An electron and a repulsive charge in a disc with a magnetic field: hypervirial bounds

In effective atomic units, H = ½(−i∇ + A)² + 1/r acts in the 2D continuum region r < 2, with ψ = 0 at r = 2. The vector potential A_φ = r describes a uniform field B = 2. States go as e^(imφ). Use moments of the density to locate E, the second level with m = 0, and its force on the wall at r = R = 2, meaning −∂E/∂R at fixed potential. Levels are counted within that sector.

Bounds, including intermediate ones, are rounded outwards (lower ones down, upper ones up). Gaps come from the printed numbers.

Here ½(m/r + A_φ)² = ½r². With r = 2x and e = 8E, u = √r × (radial function) obeys −u″ + Qu = eu, where Q = −(1/4)/x² + 4/x + 16x². Let ∫u² dx = 1 and w = u′(1)². For g(0) = 0, the commutator with g∂ + ∂g gives ⟨Dg⟩ = g(1)w, where Dg = ½g‴ + 2(e − Q)g′ − Q′g. So
  g = x: w = 2e − 4⟨1/x⟩ − 64⟨x²⟩
  g = x²: w = 4e⟨x⟩ + ½⟨1/x⟩ − 12 − 96⟨x³⟩
  g = x³: w = 6e⟨x²⟩ + 4 − 20⟨x⟩ − 128⟨x⁴⟩
  g = x⁴: w = 8e⟨x³⟩ + (27/2)⟨x⟩ − 28⟨x²⟩ − 160⟨x⁵⟩
  g = x⁵: w = 10e⟨x⁴⟩ + 32⟨x²⟩ − 36⟨x³⟩ − 192⟨x⁶⟩
  g = x⁶: w = 12e⟨x⁵⟩ + (125/2)⟨x³⟩ − 44⟨x⁴⟩ − 224⟨x⁷⟩
  g = x⁷: w = 14e⟨x⁶⟩ + 108⟨x⁴⟩ − 52⟨x⁵⟩ − 256⟨x⁸⟩
  g = x⁸: w = 16e⟨x⁷⟩ + (343/2)⟨x⁵⟩ − 60⟨x⁶⟩ − 288⟨x⁹⟩
If Dg > 0 inside and g(1) ≤ 0, the two sides have opposite signs, so no level has that e. Dg is linear in e, so checking two energies excludes all between. The windows below are placed knowing the levels, from local-energy bounds.

g = −x − 4x² − 12x³ + 164x⁴ − 357x⁵ + 295x⁶ − 85x⁷ has g(1) = 0 and
  x·Dg = e(−2x − 16x² − 72x³ + 1312x⁴ − 3570x⁵ + 3540x⁶ − 1190x⁷) + 2 + 2454x² − 15952x³ + (63347/2)x⁴ − 20624x⁵ − 21820x⁶ + 68544x⁷ − 66080x⁸ + 21760x⁹.
At e = 29 that is 2 − 58x + 1990x² − 18040x³ + (139443/2)x⁴ − 124154x⁵ + 80840x⁶ + 34034x⁷ − 66080x⁸ + 21760x⁹, which stays above 1.4 on 0 < x < 1, coming closest near x = 0.64.
At e = 35 that is 2 − 70x + 1894x² − 18472x³ + (155187/2)x⁴ − 145574x⁵ + 102080x⁶ + 26894x⁷ − 66080x⁸ + 21760x⁹, which stays above 0.21 on 0 < x < 1, coming closest near x = 0.21.
This excludes 29 ≤ e ≤ 35.

g = −x + x² − 34x³ + 274x⁴ − 744x⁵ + 930x⁶ − 554x⁷ + 128x⁸ has g(1) = 0 and
  x·Dg = e(−2x + 4x² − 204x³ + 2192x⁴ − 7440x⁵ + 11160x⁶ − 7756x⁷ + 2048x⁸) + 9/2 − 148x + 4379x² − 31416x³ + 84813x⁴ − 96400x⁵ + 6920x⁶ + 135168x⁷ − 208320x⁸ + 141824x⁹ − 36864x¹⁰.
At e = 38 that is 9/2 − 224x + 4531x² − 39168x³ + 168109x⁴ − 379120x⁵ + 431000x⁶ − 159560x⁷ − 130496x⁸ + 141824x⁹ − 36864x¹⁰, which stays above 0.095 on 0 < x < 1, coming closest near x = 0.24.
At e = 40 that is 9/2 − 228x + 4539x² − 39576x³ + 172493x⁴ − 394000x⁵ + 453320x⁶ − 175072x⁷ − 126400x⁸ + 141824x⁹ − 36864x¹⁰, which stays above 0.14 on 0 < x < 1, coming closest near x = 0.22.
This excludes 38 ≤ e ≤ 40.

Local-energy bounds show that the second level is the only one between e = 40 and 75, with the next Δ ≈ 47.0 higher. For each degree of g, linear programs extend chains of excluded windows inwards from those two values until the steps become small, each aimed part of the way to the known level and checked exactly. On what is left, any g with g(1) = 1 puts w between the extremes of Dg.
degree | new windows | e ≥ | e ≤ | gap/Δ | w ≥ | w ≤ | seconds
4 | 0 | 40 | 75 | 0.74 | – | – | 0.04
6 | 0 | 40 | 75 | 0.74 | – | – | 0.06
8 | 1 | 40 | 75 | 0.74 | – | – | 0.09
10 | 5 | 46 | 75 | 0.62 | – | – | 0.2
12 | 15 | 49.1 | 53.7 | 0.098 | 61 | 75 | 0.5
14 | 15 | 50.0 | 52.3 | 0.049 | 64.9 | 71.4 | 0.7
16 | 18 | 50.4 | 51.9 | 0.032 | 66.3 | 70.2 | 0.9
The best of these give 6.30 ≤ E ≤ 6.49, and the force w/(2R³) = w/16 lies between 4.14 and 4.39.

The eigenfunction has e ≈ 51.12, ⟨1/x⟩ ≈ 3.535, ⟨x⟩ ≈ 0.4882 and ⟨x²⟩ ≈ 0.3113 (uncertified), so the first relation reads w ≈ 102.24 − 14.14 − 19.92 ≈ 68.2.